Two-electron density-matrix bounds for SnF at 2.4 Å, (9e, 7o)

The bond is stretched from 1.96 to 2.4 Å. H is the Coulomb Hamiltonian of 9 electrons in the 7 natural orbitals of a ²B₂ CASSCF/def2-SVP (core potential on Sn) solution, with 11 inner orbitals (6 a₁, 1 a₂, 2 b₁, 2 b₂) kept full. This finite model is defined by its integrals in double precision, and its lower bounds say nothing about the continuum.

Orbitals (C2v labels; main atomic weights; outer means beyond the valence shells):
1 (a₁): F 2sσ
2 (b₂), 3 (b₁): F 2pπ
4 (a₁): σ; F 2p 82%, Sn 5p 14%
5 (b₂): Sn 5pπ
6 (a₁): σ*; Sn 5p 51%, F 2p 11%, non-valence 34%
7 (b₁): outer F pπ

The determinant Φ with occupations |2222100⟩ and unpaired spins up lies at −312.6715 hartree. E is H's lowest doublet eigenvalue, in millihartree (mEh) from there, and −E will be called the correlation energy. How closely does each positivity condition bound E, and what does it forbid?

Energy bounds are rounded outwards (lower ones down, upper ones up). The gaps and percentages that follow come from the printed numbers, and are rounded down where marked ≥.

⟨H⟩ is linear in the one- and two-electron density matrices (the moments), so its minimum under conditions that every state obeys is a lower bound, here certified in interval arithmetic. The minimizing moments are called the optimum. With annihilators a, occupations n = a†a and their total N, ⟨B†B⟩ ≥ 0 for any linear combination B of monomials aa (D), a†a† (Q) or a†a (G). For aaa (T1) or a†aa (T2), the three-electron terms cancel in ⟨B†B + BB†⟩ ≥ 0. With S_z = S = 1/2, the sum rules are ⟨X(N↑ − 5)⟩ = ⟨X(N↓ − 4)⟩ = ⟨XS₊⟩ = 0 for X = 1 or a†a. They fix 10 ↑↑, 20 ↑↓ and 6 ↓↓ electron pairs, and 1, 6 and 3 hole pairs. The 503 distinct moments fill blocks of these sizes.
operators | A₁ | A₂ | B₁ | B₂
D, Q, ΔS_z = 0 | 17 | 8 | 12 | 12
D, Q, ΔS_z = ±1 | 5 | 4 | 6 | 6
G, ΔS_z = 0 | 34 | 16 | 24 | 24
G, ΔS_z = ±1 | 17 | 8 | 12 | 12
T1, ΔS_z = ±1/2 | 39 | 36 | 36 | 36
T1, ΔS_z = ±3/2 | 7 | 12 | 8 | 8
T2, ΔS_z = ±1/2 | 138 | 108 | 122 | 122
T2, ΔS_z = ±3/2 | 39 | 36 | 36 | 36

H couples Φ by V = 196 mEh to a function with occupations |2220120⟩ that lies Δ = 1534 above it, so those two alone reach about Δ/2 − √(V² + Δ²/4) = −25. Full CI (124 ²B₂ functions) gives a state Ψ with the leading weights |2222100⟩ 0.972, |2220120⟩ 0.011, |2211111⟩ 0.0099, |2202102⟩ 0.0038, |2121210⟩ 0.0013, |2112201⟩ 0.00042 and occupations 2.000, 1.998, 1.981, 1.965, 1.002, 0.035, 0.019. Ψ proves E ≤ −64.0009 and is numerically exact, so a lower bound's gap to that is its own slack. Among cheaper upper bounds, CISD (38 functions) gives −62.21, CISDT (87 functions) gives −63.19 and CISDTQ (119 functions) gives −63.978, with excitations counted by orbital occupations.

In the ladder, Pauli caps each spin orbital at one electron. An eigenvalue is the least value of a condition's mean square over B with coefficients of norm 1, and the last column has those below −10⁻⁵ of the next two conditions, at each optimum.
conditions | E ≥ | gap | gap over −E | seconds | eigenvalues
D | −6634 | 6569.9991 | 10265% | 0.3 | Q −2.3, G −8.0
D+Pauli | −4350 | 4285.9991 | 6697% | 0.3 | Q −1.0, G −5.4
DQ | −306 | 241.9991 | 378% | 0.4 | G −0.61, T1 −0.17
DG | −71.24 | 7.2391 | 11% | 0.4 | Q −0.016, T1 −0.013
DQG | −65.469 | 1.4681 | 2.3% | 0.7 | T1 −0.00046, T2 −0.0011
DQG+T1 | −65.087 | 1.0861 | 1.7% | 1.2 | T2 −0.00050
DQG+T2 | −64.0991 | 0.0982 | 0.15% | 5.5 | –
DQG+T1+T2 | −64.0989 | 0.0980 | 0.15% | 6.3 | –

D alone lets orbital 1 [F 2sσ] hold 4.36 electrons, and Pauli closes 35% of the D gap.

The D+Pauli optimum violates Q, for example on orbitals 1 [F 2sσ] and 5 [Sn 5pπ]. For B = a†₁↑a†₅↑, B†B = (1−n₁↑)(1−n₅↑) = 1 − n₁↑ − n₅↑ + n₁↑n₅↑ has the rounded mean 0.000 in Ψ, but −0.979 in that optimum. In all, Q closes 94% of the D+Pauli gap. Imposing this inequality alone gives E ≥ −4295, or 1.4% of the gain from Q. All of Q on these 2 orbitals gives E ≥ −3906, or 11% of that gain.

The DQ optimum violates G, for example on orbitals 3 [F 2pπ], 4 [σ], 6 [σ*] and 7 [outer F pπ]. Take B₁ = a†₇↑a₃↑, B₂ = a†₃↓a₇↓ and B₃ = a†₄↓a₆↓.
rounded mean of | Ψ | DQ
B₁†B₁ = n₃↑(1−n₇↑) = n₃↑ − n₃↑n₇↑ | 0.990 | 0.930
B₂†B₂ = (1−n₃↓)n₇↓ = n₇↓ − n₃↓n₇↓ | 0.009 | 0.070
B₃†B₃ = (1−n₄↓)n₆↓ = n₆↓ − n₄↓n₆↓ | 0.017 | 0.070
B₁†B₂ = a†₃↑a₇↑a†₃↓a₇↓ = a†₃↑a†₃↓a₇↓a₇↑ | −0.062 | −0.258
B₁†B₃ = a†₃↑a₇↑a†₄↓a₆↓ = −a†₃↑a†₄↓a₇↑a₆↓ | −0.055 | −0.255
B₂†B₃ = a†₇↓a₃↓a†₄↓a₆↓ = −a†₄↓a†₇↓a₆↓a₃↓ | 0.010 | 0.000
For B = B₁ + 2B₂ + 2B₃, the last column gives ⟨B†B⟩ = 0.930 + 4×0.070 + 4×0.070 − 4×0.258 − 4×0.255 + 8×0.000 = −0.562, against 0.706 in Ψ. In all, G closes 99.4% of the DQ gap. Imposing this 3×3 block alone gives E ≥ −289, or 7.1% of the gain from G. All of G on these 4 orbitals gives E ≥ −148.9, or 65% of that gain.

The DG optimum violates Q, for example on orbitals 1 [F 2sσ], 4 [σ] and 6 [σ*]. Take B₁ = a†₆↑a†₆↓, B₂ = a†₄↑a†₄↓ and B₃ = a†₁↑a†₁↓.
rounded mean of | Ψ | DG
B₁†B₁ = (1−n₆↑)(1−n₆↓) = 1 − n₆↑ − n₆↓ + n₆↑n₆↓ | 0.977 | 0.974
B₂†B₂ = (1−n₄↑)(1−n₄↓) = 1 − n₄↑ − n₄↓ + n₄↑n₄↓ | 0.012 | 0.012
B₃†B₃ = (1−n₁↑)(1−n₁↓) = 1 − n₁↑ − n₁↓ + n₁↑n₁↓ | 0.000 | 0.001
B₁†B₂ = a₆↓a₆↑a†₄↑a†₄↓ = a†₄↑a†₄↓a₆↓a₆↑ | −0.105 | −0.114
B₁†B₃ = a₆↓a₆↑a†₁↑a†₁↓ = a†₁↑a†₁↓a₆↓a₆↑ | −0.010 | −0.037
B₂†B₃ = a₄↓a₄↑a†₁↑a†₁↓ = a†₁↑a†₁↓a₄↓a₄↑ | 0.001 | −0.002
For B = B₁ + 5B₂ + 5B₃, the last column gives ⟨B†B⟩ = 0.974 + 25×0.012 + 25×0.001 − 10×0.114 − 10×0.037 − 50×0.002 = −0.311, against 0.177 in Ψ. In all, Q closes 80% of the DG gap. Imposing this 3×3 block alone gives E ≥ −69.71, or 27% of the gain from Q. All of Q on these 3 orbitals gives E ≥ −69.19, or 36% of that gain.

The DQG optimum violates T1, for example on orbitals 3 [F 2pπ] and 7 [outer F pπ]. For B = a₇↓a₃↓a₃↑ (braces are anticommutators), {B†, B} = n₃↑n₃↓n₇↓ + (1−n₃↑)(1−n₃↓)(1−n₇↓) = 1 − n₃↑ − n₃↓ − n₇↓ + n₃↑n₃↓ + n₃↑n₇↓ + n₃↓n₇↓ has the mean 0.00029 in Ψ, but −0.00018 in that optimum. In all, T1 closes 26% of the DQG gap. Imposing this inequality alone gives E ≥ −65.457, or 3.1% of the gain from T1. All of T1 on these 2 orbitals gives E ≥ −65.442, or 7.1% of that gain.

The DQG optimum violates T2, for example on orbitals 3 [F 2pπ], 6 [σ*] and 7 [outer F pπ]. Take B₁ = a†₆↑a₇↓a₃↑ and B₂ = a†₆↓a₇↓a₃↓.
rounded mean of | Ψ | DQG
{B₁†, B₁} = n₃↑(1−n₆↑)n₇↓ + (1−n₃↑)n₆↑(1−n₇↓) = n₆↑ − n₃↑n₆↑ + n₃↑n₇↓ − n₆↑n₇↓ | 0.0042 | 0.0038
{B₂†, B₂} = n₃↓(1−n₆↓)n₇↓ + (1−n₃↓)n₆↓(1−n₇↓) | 0.0006 | 0.0001
{B₁†, B₂} = −[n₇↓ + (1−n₇↓)]a†₃↑a†₆↓a₆↑a₃↓ = −a†₃↑a†₆↓a₆↑a₃↓ | −0.0010 | −0.0016
In the last column the cross term's size exceeds the Cauchy–Schwarz limit √(0.0038×0.0001) = 0.0006. For B = B₁ + 2B₂, ⟨B†B + BB†⟩ = 0.0038 + 4×0.0001 − 4×0.0016 = −0.0022, against 0.0026 in Ψ. In all, T2 closes 93% of the DQG gap. Imposing this 2×2 block alone gives E ≥ −65.436, or 2.4% of the gain from T2. All of T2 on these 3 orbitals gives E ≥ −65.326, or 10% of that gain.

The DQG+T1 optimum violates T2, for example on orbitals 3 [F 2pπ], 4 [σ], 6 [σ*] and 7 [outer F pπ]. Take B₁ = a†₆↑a₇↓a₄↓ and B₂ = a†₇↑a₇↓a₃↓.
rounded mean of | Ψ | DQG+T1
{B₁†, B₁} = n₄↓(1−n₆↑)n₇↓ + (1−n₄↓)n₆↑(1−n₇↓) = n₆↑ − n₄↓n₆↑ + n₄↓n₇↓ − n₆↑n₇↓ | 0.01547 | 0.01634
{B₂†, B₂} = n₃↓(1−n₇↑)n₇↓ + (1−n₃↓)n₇↑(1−n₇↓) | 0.00032 | 0.00020
{B₁†, B₂} = −[n₇↓ + (1−n₇↓)]a†₄↓a†₇↑a₆↑a₃↓ = −a†₄↓a†₇↑a₆↑a₃↓ | 0.00205 | 0.00205
In the last column the cross term's size exceeds the Cauchy–Schwarz limit √(0.01634×0.00020) = 0.00181. For B = B₁ − 7B₂, ⟨B†B + BB†⟩ = 0.01634 + 49×0.00020 − 14×0.00205 = −0.00256, against 0.00245 in Ψ. In all, T2 closes 91% of the DQG+T1 gap. Imposing this 2×2 block alone gives E ≥ −65.082, or 0.5% of the gain from T2. All of T2 on these 4 orbitals gives E ≥ −65.016, or 7.2% of that gain.

The optima's moments, here and above, are uncertified. In this selection, n with no arrow counts both spins, and S is an orbital's spin.
rounded mean of | Ψ | DQG+T1+T2 | DQG+T1 | DQG | DQ
n₁ | 2.000 | 2.000 | 2.000 | 1.999 | 2.000
n₂ | 1.998 | 1.998 | 1.998 | 1.997 | 1.782
n₃ | 1.981 | 1.981 | 1.980 | 1.980 | 1.860
n₄ | 1.965 | 1.965 | 1.964 | 1.964 | 1.861
n₅ | 1.002 | 1.002 | 1.002 | 1.003 | 1.218
n₆ | 0.035 | 0.035 | 0.037 | 0.037 | 0.140
n₇ | 0.019 | 0.019 | 0.020 | 0.019 | 0.140
a†₆↑a†₆↓a₄↓a₄↑ | −0.105 | −0.105 | −0.108 | −0.108 | −0.254
a†₇↑a†₇↓a₃↓a₃↑ | −0.062 | −0.063 | −0.064 | −0.065 | −0.258
a†₆↑a†₆↓a₃↓a₃↑ | −0.012 | −0.011 | −0.010 | −0.006 | −0.002
S₄·S₆ | −0.008 | −0.008 | −0.008 | −0.008 | 0.000
S₃·S₇ | −0.007 | −0.007 | −0.008 | −0.008 | 0.000

So −64.0989 ≤ E ≤ −64.0009. CISD provably holds at least 62.21/65.469 ≥ 95.0% of the correlation energy by DQG, and 62.21/64.0989 ≥ 97.0% by DQG+T1+T2.